Temple's bound with a proved gap for a 15-site piece of the square lattice in the Hubbard model

The sites, with one orbital each, lie on a square grid:

 1   2   3
 4   5   6   7   8
     9  10  11  12  13
            14  15

The 20 nearest-neighbour bonds are 1–2–3, 4–5–6–7–8, 9–10–11–12–13, 14–15, 1–4, 2–5, 3–6, 5–9, 6–10, 7–11, 8–12, 11–14 and 12–15. The Hamiltonian is H = −t Σ hᵢⱼ + U Σ nᵢ↑nᵢ↓, where hᵢⱼ = Σσ (c†ᵢσ cⱼσ + h.c.) hops along a bond. Here t = 1 and U = 3, so energies are in units of t.

With four electrons and total spin 1, this finite lattice model has 5,460 multiplets, with energies E₀ ≤ E₁ ≤ …. We bound E₀ from both sides, using only products of the Hamiltonian with vectors.

Bounds are rounded outwards: lower ones (including Temple's ρ) down, and upper ones (the mean energies) up. Differences and percentages come from the printed numbers.

Temple's inequality says that a state with mean energy m and variance σ² gives E₀ ≥ m − σ²/(ρ − m), provided that m < ρ ≤ E₁. It follows from ⟨(H − E₀)(H − ρ)⟩ ≥ 0. A Ritz value for E₁ is an upper bound, so it can't serve as ρ. But the repulsion is positive, so no level Eⱼ falls as U grows, and at U = 0 all are known. The one-electron levels are ±2.9890, ±2.4454, ±1.5552, ±1.1488, ±0.8679, ±0.7078, ±0.3053 and 0. Listing their occupations from the lowest up, the free triplets begin:

level | occupations | energy
E₀ | 211 | −9.9786
E₁ | 2101 | −9.5722
E₂ | 121 | −9.4350
E₃ | 21001 | −9.2913
E₄ | 210001 | −9.1312
E₅ | 1201 | −9.0286

The free E₁ gives ρ = −9.573, but at U = 3 the best trial state has m = −9.497255, which is above it. So start from E₃ ≥ −9.292 and raise U in steps, with the start and the steps planned from the numerical low spectrum up to the final U. Eⱼ ≥ x means that at most j levels lie below x, so finding i of them in a window under x leaves at most j − i below the window, there and at all larger U. Residuals verify each value to 10⁻⁴ (0.02 s in all, without the planning).

U | known | eigenvalues found below that | conclusion
0.65 | E₃ ≥ −9.292 | −9.2997 | E₂ ≥ −9.300
1.35 | E₂ ≥ −9.300 | −9.3112 | E₁ ≥ −9.312

So ρ = −9.312 is valid at U = 3, whereas such a chain from E₂ is estimated to end near −9.44. The trial states are Lanczos vectors grown from the free ground triplet, which has Σ⟨nᵢ↑nᵢ↓⟩ = 0.0042 + 0.0142 + 2×0.0040 + 0.0048 + 0.0309 + 0.0499 + 0.0189 + 0.0057 + 0.0290 + 0.0348 + 0.0254 + 0.0007 + 0.0033 + 0.0041 = 0.2339, and so m ≈ −9.9786 + 3×0.2339. The tridiagonal matrix begins with −9.28, −0.93, −2.17, −2.17, −2.01 on its diagonal and 1.27, 2.67, 2.91, 3.04 beside it. Lehmann's bound is Temple's for the vector of the same Krylov space that makes it highest. Widths are shares of the 0.220 that m gains in all.

Lanczos steps | m ≥ E₀ | σ² | ρ − m | Temple | width | Lehmann | width
0 | −9.277 | 1.61 | −0.035 | no bound | – | no bound | –
1 | −9.466 | 0.155 | 0.154 | −10.48 | 461% | −10.40 | 425%
2 | −9.4899 | 0.0306 | 0.1779 | −9.67 | 82% | −9.64 | 68%
3 | −9.495 | 0.00774 | 0.183 | −9.538 | 20% | −9.528 | 15%
4 | −9.4963 | 0.00274 | 0.1843 | −9.512 | 7.1% | −9.507 | 4.9%
6 | −9.497066 | 0.000507 | 0.185066 | −9.4999 | 1.3% | −9.4987 | 0.74%
8 | −9.497187 | 0.000138 | 0.185187 | −9.49794 | 0.34% | −9.49754 | 0.16%
10 | −9.497229 | 0.000078 | 0.185229 | −9.49766 | 0.20% | −9.49737 | 0.064%
12 | −9.497248 | 0.000028 | 0.185248 | −9.49740 | 0.069% | −9.497299 | 0.023%
15 | −9.497255 | 0.0000027 | 0.185255 | −9.497270 | 0.0068% | −9.497263 | 0.0036%

Taking E₀ ≈ −9.497255, after two steps the upper bound is off by 0.0074 and Temple's by 0.17. The inequality allows the admixed states to sit at ρ, 0.185 above E₀, while their typical excitation energy σ²/(m − E₀) is 0.0306/0.0074 ≈ 4.1. The numerical E₁ ≈ −9.108 in place of ρ would narrow Temple's last bracket by a factor of 2.10. Temple's last bound is −9.497270, and Lehmann's best gives −9.497263 ≤ E₀ ≤ −9.497255. This triplet is nondegenerate, with the next at least 0.185255 higher.